Effective mass along ∇x from the ground state's density, in a tetragonal lattice with space group P4₂/nbc

In the infinite continuum, H = −∇² + (∇²√ρ)/√ρ has ground state √ρ, where

ρ = 1 + 0.4 C₁ − 0.6 C₂
C₁ = cos 2x cos z − cos 2y cos z
C₂ = sin 2x cos y sin z + cos x sin 2y sin z

The coordinates are the phases of the reciprocal basis vectors, in which ∇² = ∂x² + ∂y² + 0.75∂z². For small k along ∇x the lowest band is φ|k|². Bound φ = m/m*, which is also a mean-field condensate's superfluid fraction at this density.

Bounds and percentage ranges are rounded outwards (lower limits down, upper ones up). Percentages come from the printed numbers.

For periodic u, the state √ρ exp(iκ(x + u)) has energy κ²J, where J = ⟨ρ|∇(x + u)|²⟩ is a mean over the cell. The best u is exact to order κ², so φ = min J. Subdividing the cell proves 0.07 ≤ ρ ≤ 1.93, so φ ≥ 0.07. By Cauchy–Schwarz, any conserved current also gives a lower bound. A uniform one gives φ ≥ 1/⟨1/ρ⟩ ≥ 0.74, and straight streamlines (Leggett) the mean of each line's harmonic mean, φ ≥ 0.81. At fixed x, ρ averages to 1, so no u(x) improves on φ ≤ 1.

Any u has a residual r = ∇·ρ∇(x + u), and correcting it would lower J by exactly ⟨r (−∇·ρ∇)⁻¹ r⟩. Replacing ρ there by its extremes puts the minimum between J − R/0.07 and J − R/1.93, where R = ⟨r (−∇²)⁻¹ r⟩. These 28 waves are needed, with −∇²f = tf:

wave | t | mean square
f₁ = sin 2x cos z | 4.75 | 1/4
f₂ = cos 2x cos y sin z | 5.75 | 1/8
f₃ = sin x sin 2y sin z | 5.75 | 1/8
f₄ = cos x sin y | 2 | 1/4
f₅ = sin 2x | 4 | 1/2
f₆ = cos y sin 2z | 4 | 1/4
f₇ = cos x sin y cos 2z | 5 | 1/8
f₈ = sin 2x cos 2z | 7 | 1/4
f₉ = sin 2x cos 2y | 8 | 1/4
f₁₀ = cos 2x cos y sin 2z | 8 | 1/8
f₁₁ = sin x sin 2y sin 2z | 8 | 1/8
f₁₂ = cos 3x sin y | 10 | 1/4
f₁₃ = cos x sin 3y | 10 | 1/4
f₁₄ = sin 2x cos 2y cos 2z | 11 | 1/8
f₁₅ = cos 3x sin y cos 2z | 13 | 1/8
f₁₆ = cos x sin 3y cos 2z | 13 | 1/8
f₁₇ = sin 4x | 16 | 1/2
f₁₈ = sin 3x sin 2y sin 2z | 16 | 1/8
f₁₉ = cos 2x cos 3y sin 2z | 16 | 1/8
f₂₀ = cos 3x sin 3y | 18 | 1/4
f₂₁ = sin 4x cos 2z | 19 | 1/4
f₂₂ = sin 4x cos 2y | 20 | 1/4
f₂₃ = cos 4x cos y sin 2z | 20 | 1/8
f₂₄ = sin 2x cos 4y | 20 | 1/4
f₂₅ = sin x sin 4y sin 2z | 20 | 1/8
f₂₆ = cos 3x sin 3y cos 2z | 21 | 1/8
f₂₇ = sin 4x cos 2y cos 2z | 23 | 1/8
f₂₈ = sin 2x cos 4y cos 2z | 23 | 1/8

∇x·∇C₁ = −2 f₁ and ∇x·∇C₂ = 2 f₂ − f₃. So u = 0 has r = −0.8 f₁ − 1.2 f₂ + 0.6 f₃ and R = 0.8²×(1/4)/4.75 + 1.2²×(1/8)/5.75 + 0.6²×(1/8)/5.75 ≈ 0.07281, giving −0.041 ≤ φ ≤ 0.963, which gains nothing from below. Next vary u in f₁, f₂ and f₃.

−∇·(C₁∇f₁) = −2 f₉ − (11/4) f₁₄ + 2 f₁₇ + (19/8) f₂₁
−∇·(C₂∇f₁) = (3/8) f₆ + (7/8) f₁₁ + (15/8) f₁₈ − (19/8) f₂₃
−∇·(C₁∇f₂) = (5/8) f₆ − (9/8) f₁₀ − (17/8) f₁₉ + (21/8) f₂₃
−∇·(C₂∇f₂) = (1/8) f₄ − (5/16) f₇ + (5/8) f₁₂ + (5/8) f₁₃ − (13/16) f₁₅ − (13/16) f₁₆ + f₁₇ + (9/8) f₂₀ − (19/16) f₂₁ + (5/4) f₂₂ − (21/16) f₂₆ − (23/16) f₂₇
−∇·(C₁∇f₃) = −(9/8) f₁₁ + (17/8) f₁₈ − (21/8) f₂₅
−∇·(C₂∇f₃) = (1/8) f₄ + (1/4) f₅ − (5/16) f₇ − (7/16) f₈ − (5/8) f₁₂ + (5/8) f₁₃ + (13/16) f₁₅ − (13/16) f₁₆ − (9/8) f₂₀ − (5/4) f₂₄ + (21/16) f₂₆ + (23/16) f₂₈

With coefficients c₁, c₂ and c₃, J = 1 + 0.4 c₁ + 0.3 c₂ − 0.15 c₃ + 1.1875 c₁² + 0.71875 c₂² + 0.71875 c₃². Near its minimum, u = −0.17 f₁ − 0.21 f₂ + 0.1 f₃ has J ≈ 0.9272 and
r = 0.0075 f₁ + 0.0075 f₂ + 0.025 f₃ − 0.00825 f₄ + 0.015 f₅ + 0.01425 f₆ + 0.020625 f₇ − 0.02625 f₈ − 0.136 f₉ − 0.0945 f₁₀ − 0.04425 f₁₁ − 0.11625 f₁₂ − 0.04125 f₁₃ − 0.187 f₁₄ + 0.151125 f₁₅ + 0.053625 f₁₆ + 0.01 f₁₇ − 0.27625 f₁₈ − 0.1785 f₁₉ − 0.20925 f₂₀ + 0.311125 f₂₁ − 0.1575 f₂₂ + 0.46275 f₂₃ − 0.075 f₂₄ + 0.105 f₂₅ + 0.244125 f₂₆ + 0.181125 f₂₇ + 0.08625 f₂₈.
Then R ≈ 0.00697 (its largest parts being 19% from f₂₃, 18% from f₂₁ and 8.7% from f₂₀), so 0.827 ≤ φ ≤ 0.924. The best u has the symmetry of ∇x·∇ρ, and all such waves up to a cutoff give:

symmetrized waves in u | J ≤ | φ ≥ | φ ≤ | width/(1 − φ) | time
9 with t ≤ 5.75 | 0.928 | 0.828 | 0.924 | 116% | 4 ms
22 with t ≤ 10.75 | 0.926 | 0.840 | 0.923 | 100% | 1 ms
51 with t ≤ 19.75 | 0.923 | 0.876 | 0.921 | 54% | 2 ms
113 with t ≤ 32 | 0.919 | 0.907 | 0.919 | 15% | 3 ms
251 with t ≤ 55.75 | 0.9177 | 0.9151 | 0.9176 | 3.0% | 7 ms
445 with t ≤ 81.75 | 0.91744 | 0.91653 | 0.91741 | 1.1% | 26 ms

So 1.0900 ≤ m*/m ≤ 1.0911. The table's percentages take 1 − φ as 0.08259. Second order in ρ − 1 gives 1 − 0.07281, which is provably too high, by 11% to 13% of 1 − φ. Along ∇z, φ lies in [0.9724, 0.9725], so that direction is lighter.

Changing the modulation gives:

ρ | second order | certified φ
1 + 0.2 C₁ − 0.3 C₂ | 0.9818 | [0.9813, 0.9814]
1 − 0.6 C₂ | 0.9609 | [0.9562, 0.9567]
1 + 0.4 C₁ | 0.9663 | [0.9640, 0.9641]